Ground-state energy of soft matter in 3 dimensions with the flat-topped repulsion exp(−(r/1.5)⁴)

Identical classical particles lie in 3 dimensions at mean density 1, with the pair energy v(r) = exp(−(r/1.5)⁴). They may coincide. Bound e₀, the infimum of the energy per particle e over all periodic configurations, with any cell and any number of particles in it.

Bounds are rounded outwards (lower ones down, upper ones up). Unless stated otherwise, gaps come from the printed bounds, and shares of the gap are rounded so that they add up.

Poisson summation gives, for any smooth and rapidly falling radial h,
e = [ĥ(0) − h(0)]/2 + ½ Σ n (v − h)(r) + ½ Σ m ĥ(k),
where n is the mean number of partners at distance r, m ≥ 0 is the Bragg intensity at |k| > 0 (1 for each reciprocal vector of a lattice), and transforms use exp(−2πik·x). The first term is Cohn and Kumar's bound if h ≤ v and ĥ ≥ 0. Numerically v̂(0) = 12.9929, and v̂ dips to −0.43 at k = 0.59, so h = v isn't allowed. The bcc crystal has its first Bragg shell at 1.122, and putting that at the dip would take (1.122/0.59)³ = 6.9 particles per site.

The best trial crystal from a wider scan, and four of its rivals, with each pair on a site costing v(0) = 1. Both v and e use the unrounded r, and e covers all shells, with the tail bounded.
crystal | per site | first three r (n) on other sites | v(r) | e, at most
fcc | 7 | 2.147 (84), 3.037 (42), 3.719 (168) | 0.0150, 5.1×10⁻⁸, <10⁻¹² | 3.631
ideal hcp | 7 | 2.147 (84), 3.037 (42), 3.506 (14) | 0.0150, 5.1×10⁻⁸, <10⁻¹² | 3.631
fcc | 6 | 2.04 (72), 2.884 (36), 3.533 (144) | 0.0328, 1.15×10⁻⁶, <10⁻¹² | 3.680
ideal hcp | 6 | 2.04 (72), 2.884 (36), 3.331 (12) | 0.0328, 1.15×10⁻⁶, 2.8×10⁻¹¹ | 3.680
bcc | 7 | 2.087 (56), 2.41 (42), 3.408 (84) | 0.0235, 0.00127, 2.6×10⁻¹² | 3.686
Thick alternating slabs of two crystals do better: fcc with 7 per site (volume 0.98 per particle, e ≤ 3.706) and fcc with 6 per site (volume 1.07 per particle, e ≤ 3.354). The lever rule gives them 7/9 and 2/9 of the particles, so e₀ ≤ 3.628.

A certificate of degree 3. With x = 0.3πr² and y = πk²/0.3, the transform takes x, x², x³ times e⁻ˣ to 1.5 − y, 3.75 − 5y + y², 13.125 − 26.25y + 10.5y² − y³ times 0.3^(−3/2) e⁻ʸ. So
h = (0.999 + 0.131x + 0.199x² − 0.0509x³) e⁻ˣ has
ĥ = 0.3^(−3/2) (1.2736875 + 0.210125y − 0.33545y² + 0.0509y³) e⁻ʸ.
Interval arithmetic proves h ≤ v and ĥ ≥ 0. It's nearly tight at r = 0 (v = 1.000, h = 0.9990), r = 2.16 (v = 0.01357, h = 0.01348) and k = 0.62 (ĥ = 0.00043). With ĥ(0) = 7.7514 it gives e₀ ≥ 3.37.

Higher degrees, verified in the same way, with the best of five widths. Gaps are relative to the correlation energy, 2.868, by which the upper bound undercuts the 6.496 of uncorrelated particles. The shells (uncertified) are the first with a weight over 0.001 in the relaxed optimum, the cheapest n, m ≥ 0 that obey Poisson's formula to that degree. No configuration need have them.
degree | x/πr² | r (n) | k (m) | lower bound | gap | seconds (for that width)
3 | 0.3 | 0 (5.46), 2.157 (94.7) | 0.622 (14.7) | 3.385 | 8.5% | 0.04
7 | 0.3 | 0 (5.51), 2.136 (88.2), 3.586 (221) | 0.612 (13.5), 1.028 (33.8) | 3.478 | 5.2% | 0.05
15 | 0.3 | 0 (5.52), 2.133 (87.4), 3.498 (165) | 0.611 (13.4), 1.003 (25.3) | 3.489 | 4.8% | 0.08
27 | 0.3 | 0 (5.52), 2.133 (87.3), 3.495 (162) | 0.611 (13.4), 1.001 (24.9) | 3.490 | 4.8% | 0.1
41 | 0.6 | 0 (5.52), 2.133 (87.3), 3.495 (162) | 0.611 (13.4), 1.001 (24.9) | 3.490 | 4.8% | 0.3
So 3.490 ≤ e₀ ≤ 3.628.

The gap, from unrounded values, shell by shell in the best trial state (within a slab, m is multiplied by its density):
crystal, per site | shell | n or m | share of gap
fcc, 7 | r = 0 | 6 | under 0.1%
fcc, 7 | r = 2.133 | 84 | under 0.1%
fcc, 7 | k = 0.574 | 8.16 | 29.5%
fcc, 7 | k = 0.663 | 6.12 | 18.5%
fcc, 6 | r = 0 | 5 | under 0.1%
fcc, 6 | r = 2.086 | 72 | 2.5%
fcc, 6 | k = 0.587 | 7.48 | 3.0%
fcc, 6 | k = 0.678 | 5.61 | 6.7%
The density difference between the slabs, which is intensity near k = 0, supplies 3.9%. Farther shells supply 35.9%.

The last h also proves e₀ ≥ 3.99ρ − 0.5 at every density ρ. If no two particles are closer than r₀, h ≤ v is only needed beyond it, and degree 41 gives e ≥ 3.510 for r₀ = 0.1, e ≥ 3.626 for r₀ = 0.2 and e ≥ 3.818 for r₀ = 0.3. So no configuration that keeps all particles 0.3 apart can reach e₀.